Frustrating spins 1/2 on a 13-site fragment of the kagome lattice

All 13 sites have spin s = 1/2. H = Σ J Sᵢ·Sⱼ over 16 bonds:
J = 1 on 1–3, 2–3, 3–6, 4–5, 5–6, 6–7, 7–10, 8–9, 9–10, 10–11, 11–12, 11–13
J = x on 1–2, 3–5, 9–11, 12–13
As x rises from 0, bound the first point x* at which the ground state's total spin changes.

Bounds are rounded outwards (lower ones down, upper ones up), and the intercepts and slopes of the states' lines are rounded up. Percentages come from the printed bounds.

Write H = A + xB. For x ≤ 0, Lieb–Mattis applies to the sublattices {1,2,4,6,8,10,12,13} and {3,5,7,9,11}, of spins 8×1/2 = 4 and 5×1/2 = 5/2, so S = 3/2. Let E be the lowest energy with S = 3/2, and F that of the other 6 sectors. Certified diagonalization (0.1 s) gives, at x = 0:
S | multiplets | energy ≥ | slope ⟨B⟩ ≤
1/2 | 429 | −5.047 | 0.670
3/2 | 572 | −5.135 | 0.694
5/2 | 429 | −4.266 | 0.794
7/2 | 208 | −2.999 | 0.820
9/2 | 65 | −1.643 | 0.881
The 2 sectors left out have energy ≥ 0.577.

Split B into solvable pieces:
  S₁·S₂ ≥ −(1/2)×(1/2 + 1) = −0.75; likewise S₁₂·S₁₃
  S₃·S₅ ≥ −(1/2)×(1/2 + 1) = −0.75; likewise S₉·S₁₁
So B ≥ −2×0.75 − 2×0.75 = −3. By Weyl, F ≥ −5.047 − 3x while E's state at x = 0 gives E ≤ −5.134 + 0.694x, so x* ≥ 0.087/3.694 ≥ 0.0235.

E and F are concave, so they lie above their chords and below their states' lines ⟨A⟩ + x⟨B⟩. The spin holds while one of E's lines is under F's chords, and has changed once one of F's lines is under E's chords. A coarse scan first finds the spin changed at x = 1, so start there.
x = 1: E ≥ −4.604 with line −4.925 + 0.322x, and F ≥ −5.064 (S = 1/2) with line −3.257 − 1.805x.
  −5.134 + 0.694x minus F's chord is −0.087 at 0 and 0.624 at 1, so x* ≥ 1×0.087/0.711 ≥ 0.12.
  −3.257 − 1.805x minus E's chord is 1.878 at 0 and −0.458 at 1, so x* ≤ 1×1.878/2.336 ≤ 0.81.
x = 0.5: E ≥ −4.824 with line −5.094 + 0.544x, and F ≥ −4.75 (S = 1/2) with line −5.004 + 0.509x.
  [0, 0.5] is safe: at worst, where two of E's lines meet at 0.04/0.15, −4.948 < −4.889.
  −5.094 + 0.544x minus F's chord is −0.072 at 0.5 and 0.514 at 1, so x* ≥ 0.5 + 0.5×0.072/0.586 ≥ 0.56.
  −3.257 − 1.805x minus E's chord is 0.6645 at 0.5 and −0.458 at 1, so x* ≤ 0.5 + 0.5×0.6645/1.1225 ≤ 0.80.
x = 0.7: E ≥ −4.723 with line −5.046 + 0.464x, and F ≥ −4.712 (S = 1/2) with line −4.359 − 0.502x.
  [0.5, 0.7] is safe: at worst, at 0.7, −4.721 < −4.712.
  −5.046 + 0.464x minus F's chord is −0.0092 at 0.7 and 0.482 at 1, so x* ≥ 0.7 + 0.3×0.0092/0.4912 ≥ 0.7056.
  −4.359 − 0.502x minus E's chord is 0.0126 at 0.7 and −0.257 at 1, so x* ≤ 0.7 + 0.3×0.0126/0.2696 ≤ 0.7141.
x = 0.72: E ≥ −4.7132 with line −5.0405 + 0.4548x, and F ≥ −4.7214 (S = 1/2) with line −4.3521 − 0.5127x.
  −5.0405 + 0.4548x minus F's chord is −0.01014 at 0.7 and 0.008356 at 0.72, so x* ≥ 0.7 + 0.02×0.01014/0.018496 ≥ 0.7109.
  −4.3521 − 0.5127x minus E's chord is 0.01201 at 0.7 and −0.008044 at 0.72, so x* ≤ 0.7 + 0.02×0.01201/0.020054 ≤ 0.7120.

So 0.7109 ≤ x* ≤ 0.7120. The width is 0.15% of the lower end, and Weyl's bound reached 3.3% of that end. Classical spins start to cant near 0.500. Further diagonalization finds a ground state with S = 1/2 at x = 0.714, 1, 1.5, 2, 3, 5 and 10.